An acceptor in a spherical valence band in an exchange field

The Luttinger parameters are γ₁ = 1 and γ₂ = γ₃ = 0.4. With spin-3/2 matrices J, in effective atomic units, H = p² − 0.4(p·J)² − 0.2J_z − 1/r. Enclose E, the lowest level with F_z = L_z + J_z = 1/2 and even parity, in the 3D continuum.

Bounds are rounded outwards (lower ones down, upper ones up). Gaps and percentages come from the printed numbers.

The bands' inverse masses are 0.2 and 1.8. At p = 0 the states J_z = 3/2, 1/2, −1/2, −3/2 have energies −0.3, −0.1, 0.1 and 0.3, so the lowest edge is E₀ = −0.3. The kinetic energy is ½p·Gp for a 12×12 matrix G, whose symmetric choice has eigenvalues −0.6 (×4), 1.4 (×6) and 3 (×2). The momenta commute, so 0.8iε_abc J_c can be added to G_ab for free, which makes them 0.2 (×10) and 5 (×2).

The kinetic energy is at least 0.1p², and the sector's lowest Coulomb level has n = 1, so E ≥ −1/(2·0.2·1²) − 0.3 ≥ −2.800. From above, the trial function e^(−λr) with nℓ, m, spin = 1s, 0, 1/2 has ⟨H⟩ = 0.5λ² − λ − 0.1, and λ = 1 gives E ≤ −0.6.

To prove E ≥ ε, show that H − ε has no negative eigenvalue. For a share t of the kinetic energy, write H − ε = [t(p² + λ²)/2 − 1/r] + W. The bracket is diagonal in the Sturmians, which are Coulomb functions with the common exponent λ and ⟨1/r⟩ = 1. Its entries are tλn − 1, with n = radial nodes + ℓ + 1, so only the first few are negative. W is a sum of squares ‖Xψ‖². Projecting each Xψ on a few Sturmians can only lower it, and leaves a finite matrix (Bazley–Fox).

Take t = 0.19, λ = 3.9 and ε = −1.745, so that W = ½p·(G − 0.19)p + diag(0.00005, 0.20005, 0.40005, 0.60005). Drop the last term, which is positive. Let c₁ to c₇ be ψ's coefficients on (nℓ, m, spin) = (1s, 0, 1/2), (2s, 0, 1/2), (3s, 0, 1/2), (3d, 2, −3/2), (3d, 1, −1/2), (3d, 0, 1/2), (3d, −1, 3/2). The bracket is nonnegative on all others, and on these it gives
  −0.259c₁² + 0.482c₂² + 1.223c₃² + 1.223c₄² + 1.223c₅² + 1.223c₆² + 1.223c₇².
Projected on n ≤ 2, the term in p·(G − t)p adds
  1.185(c₁ − (√3/3)c₃ + 1.140c₄ − (80√6/243)c₆ + 1.140c₇)²
  + 3.159(c₄ − 0.8554c₅ + 0.6941c₆ − 0.4878c₇)²
  + 0.04821(c₅ − 0.7279c₆ + 0.6855c₇)²
  + 0.04169(c₆ − 0.5562c₇)²
  + 0.03168(c₇)².
The sum has the diagonal 0.926, 0.482, 1.62, 5.92, 3.58, 3.58, 3.58. Eliminating c₇ down to c₁ gives the pivots 3.58, 2.22, 2.55, 3.53, 1.32, 0.482, 0.016. With no negative pivots, E ≥ −1.745.

Now every square is projected on n ≤ N + 1 and ℓ ≤ max ℓ + 1. The upper bound is Rayleigh–Ritz's on n ≤ N, with its own λ, and both are checked in interval arithmetic.
N | max ℓ | functions | λ | t | lower | upper | gap/binding | seconds, given λ
1 | 0 | 1 | 3.5 | 0.198 | −1.61 | −0.60 | 0.94 | 0.1
2 | 1 | 2 | 3.5 | 0.19 | −1.50 | −0.60 | 0.84 | 0.1
3 | 2 | 7 | 3.5 | 0.18 | −1.419 | −1.312 | 0.10 | 0.1
5 | 4 | 21 | 3.5 | 0.177 | −1.391 | −1.362 | 0.027 | 0.2
7 | 5 | 39 | 3.5 | 0.176 | −1.3822 | −1.3708 | 0.011 | 0.2
10 | 6 | 82 | 3.5 | 0.17 | −1.3783 | −1.3738 | 0.0042 | 0.2
14 | 7 | 134 | 3.5 | 0.17 | −1.3763 | −1.37462 | 0.0016 | 0.3
20 | 8 | 260 | 3.5 | 0.17 | −1.37538 | −1.37480 | 5.4e-4 | 0.5
28 | 10 | 468 | 3.5 | 0.17 | −1.37507 | −1.37485 | 2.0e-4 | 1
34 | 12 | 682 | 3.5 | 0.17 | −1.37498 | −1.37485 | 1.2e-4 | 3
The binding energy obeys 1.07485 ≤ E₀ − E ≤ 1.07498, and relative gaps use its lower end. The earlier lower bounds fall short of the best upper one by 133% (heaviest mass) and 34% (the worked projection).

Keeping only the lowest angular momenta, at N = 20 and the same λ, with t searched afresh:
max ℓ | its weight in ψ at N = 34 (uncertified) | lower | upper
0 | 0.7026 | −1.468 | −0.59
2 | 0.2969 | −1.37556 | −1.3727
4 | 4.3e-4 | −1.37538 | −1.37480
6 | 2.7e-8 | −1.37538 | −1.37480

The best Ritz function's moments (uncertified), with the first trial's in brackets, are ⟨1/r⟩ ≈ 2.56 (1.00), ⟨r⟩ ≈ 0.653 (1.50), ⟨p²⟩ ≈ 11.2 (1.00), ⟨J_z⟩ ≈ 0.465 (0.500) and ⟨J_z²⟩ ≈ 0.740 (0.250).

Other levels, bounded the same way:
sector | level | lower | upper | level − E ≥ | ≤
F_z = 3/2, even | 1 | −1.5254 | −1.5252 | −0.1506 | −0.1502
F_z = 3/2, odd | 1 | −0.7915 | −0.7913 | 0.5833 | 0.5837
F_z = 1/2, odd | 1 | −0.6905 | −0.6904 | 0.6843 | 0.6846

Varying the coefficient of −J_z:
coefficient of −J_z | E₀ | binding at least | at most
0 | 0 | 1.2900 | 1.2903
0.1 | −0.15 | 1.1803 | 1.1807
0.2 | −0.3 | 1.0748 | 1.0750
0.4 | −0.6 | 0.8756 | 0.8759
0.8 | −1.2 | 0.5248 | 0.5255